Rydberg blockade on a 34-site patch of the kagome lattice, at detuning Δ = 2

34 atoms sit on a triangular grid of spacing 1 (dots are empty):
 1   2   3   .   .   .   .
   4   .   5   .   6   .   .
 7   8   9  10  11  12   .
   .  13   .  14   .   .   .
 .  15  16  17  18  19  20
  21   .  22   .  23   .  24
 .  25  26  27  28  29   .
   .  30   .  31   .   .   .
 .  32  33  34   .   .   .
A radius of 1.9 blockades 98 pairs. No such pair may be doubly excited. In units of half the Rabi frequency, H = −Σ σˣᵢ − Δk on the allowed configurations, where k counts excited atoms and Δ = 2. Bound the lowest energy E₀.

Bounds, including those on Hψ/ψ, ⟨k⟩ and the cliques' levels, are rounded outwards (lower ones down, upper ones up). Widths come from the printed bounds.

Keeping the blockade only inside the cliques {1,4,7}, {2,3,5}, {6,11,12}, {8,13,15}, {9,10,14}, {16,21,26}, {17,23,27}, {18,22,28}, {19,24,29}, {20}, {25,30,32}, {31,33,34} enlarges the space, which can only lower the energy. Each clique is then a superatom whose drive grows as √size, with lowest level −(2 + √(4 + 4×3))/2 = −3 and −(2 + √(4 + 4×1))/2 > −2.415, so E₀ ≥ −11×3 − 2.415 = −35.415.

Off-diagonal elements are ≤ 0, so E₀ ≥ min Hψ/ψ for any ψ > 0 (Barta). The N(k) configurations with k excitations leave at most F(k) atoms free to be excited. Take ψ = 1.04ᵏ. Then Hψ/ψ (last column) is lowest for an excited set that leaves the most free:
k | N | such a set | its free atoms | F | −k/1.04 − 2k − 1.04F ≥
0 | 1 | {} | {1…34} | 34 | −35.36
1 | 34 | {1} | {3,5,6,8…34} | 30 | −34.17
2 | 463 | {1,3} | {6,8,10…34} | 27 | −34.01
3 | 3295 | {1,3,8} | {6,10,11,12,14,16…34} | 24 | −33.85
4 | 13,444 | {20,29,32,34} | {1…18,21,22,26} | 21 | −33.69
5 | 32,596 | {1,3,8,10,12} | {16,18,20…34} | 17 | −32.49
6 | 47,358 | {1,3,8,10,12,20} | {16,18,21,22,25…34} | 14 | −32.33
7 | 40,921 | {1,3,8,10,12,18,20} | {16,21,25,26,27,29…34} | 11 | −32.18
8 | 20,604 | {1,3,8,10,12,18,20,29} | {16,21,25,26,27,30,32,33,34} | 9 | −33.06
9 | 5856 | {1,3,8,10,12,16,18,20,29} | {25,27,30,32,33,34} | 6 | −32.9
10 | 896 | {1,3,8,10,12,16,18,20,25,29} | {27,33,34} | 3 | −32.74
11 | 59 | {1,3,8,10,12,16,18,20,25,27,29} | {33} | 1 | −33.62
12 | 1 | {1,3,8,10,12,16,18,20,25,27,29,33} | {} | 0 | −35.54
So this ψ gives E₀ ≥ −35.54. From above, ψ = 2.9ᵏ weights the rows by N×8.41ᵏ, mostly k = 7 (2.7%), k = 8 (11.5%), k = 9 (27.5%), k = 10 (35.4%), k = 11 (19.6%) and k = 12 (2.8%). The unrounded weights give ⟨k⟩ ≥ 9.6483, so E₀ ≤ −(2 + 2/2.9)⟨k⟩ ≤ −25.95.

Now let ψ be any function of k. Barta gives E₀ ≥ −32.82 if every ratio r(k) = ψ(k+1)/ψ(k) has F(k)r(k) ≤ 32.82 − 2k − k/r(k−1). Rounding each down:
  r(0) = 32.82/34 → 0.965
  r(1) = (32.82 − 2 − 1/0.965)/30 → 0.992
  r(2) = (32.82 − 4 − 2/0.992)/27 → 0.992
  r(3) = (32.82 − 6 − 3/0.992)/24 → 0.991
  r(4) = (32.82 − 8 − 4/0.991)/21 → 0.989
  r(5) = (32.82 − 10 − 5/0.989)/17 → 1.044
  r(6) = (32.82 − 12 − 6/1.044)/14 → 1.076
  r(7) = (32.82 − 14 − 7/1.076)/11 → 1.119
  r(8) = (32.82 − 16 − 8/1.119)/9 → 1.074
  r(9) = (32.82 − 18 − 9/1.074)/6 → 1.073
  r(10) = (32.82 − 20 − 10/1.073)/3 → 1.166
  r(11) = (32.82 − 22 − 11/1.166)/1 → 1.386
and finally 32.82 − 24 − 12/1.386 ≈ 0.16 ≥ 0. This is a tridiagonal eigenproblem with squared off-diagonals (k+1)F(k) = 34, 60, 81, 96, 105, 102, 98, 88, 81, 60, 33, 12. Rayleigh's upper bound replaces F(k) by its mean (k+1)N(k+1)/N(k), giving 34, 2²×463/34 ≈ 54.5, 3²×3295/463 ≈ 64.0, 4²×13444/3295 ≈ 65.3, 5²×32596/13444 ≈ 60.6, 6²×47358/32596 ≈ 52.3, 7²×40921/47358 ≈ 42.3, 8²×20604/40921 ≈ 32.2, 9²×5856/20604 ≈ 23.0, 10²×896/5856 ≈ 15.3, 11²×59/896 ≈ 7.97, 12²×1/59 ≈ 2.44.

Barta's and Rayleigh's bounds, each optimized separately, with parameters counted after symmetry and widths relative to the 5.0303 that driving provably gains below −24:
  ψ(k), from the two tridiagonal eigenvalues (12 parameters): [−32.8145, −26.1566], 132%
  a factor per excited atom (34 parameters, 3 s): [−34.1389, −29.0260], 102%
  × a function of k (45 parameters, 3 s): [−32.1034, −29.0265], 61%
  × a factor per free atom (79 parameters, 17 s): [−29.4382, −29.0301], 8.1%
  eigenvector (all 165,528 configurations, 1 s): [−29.0304, −29.0303]

Eigenvectors also give E₀ ≥ −26.538 at Δ = 1.75 and −31.6022 at 2.25. By concavity in Δ, the ground state's ⟨k⟩ lies between 4(29.0303 − 26.538) = 9.9692 and 4(31.6022 − 29.0303) = 10.2876.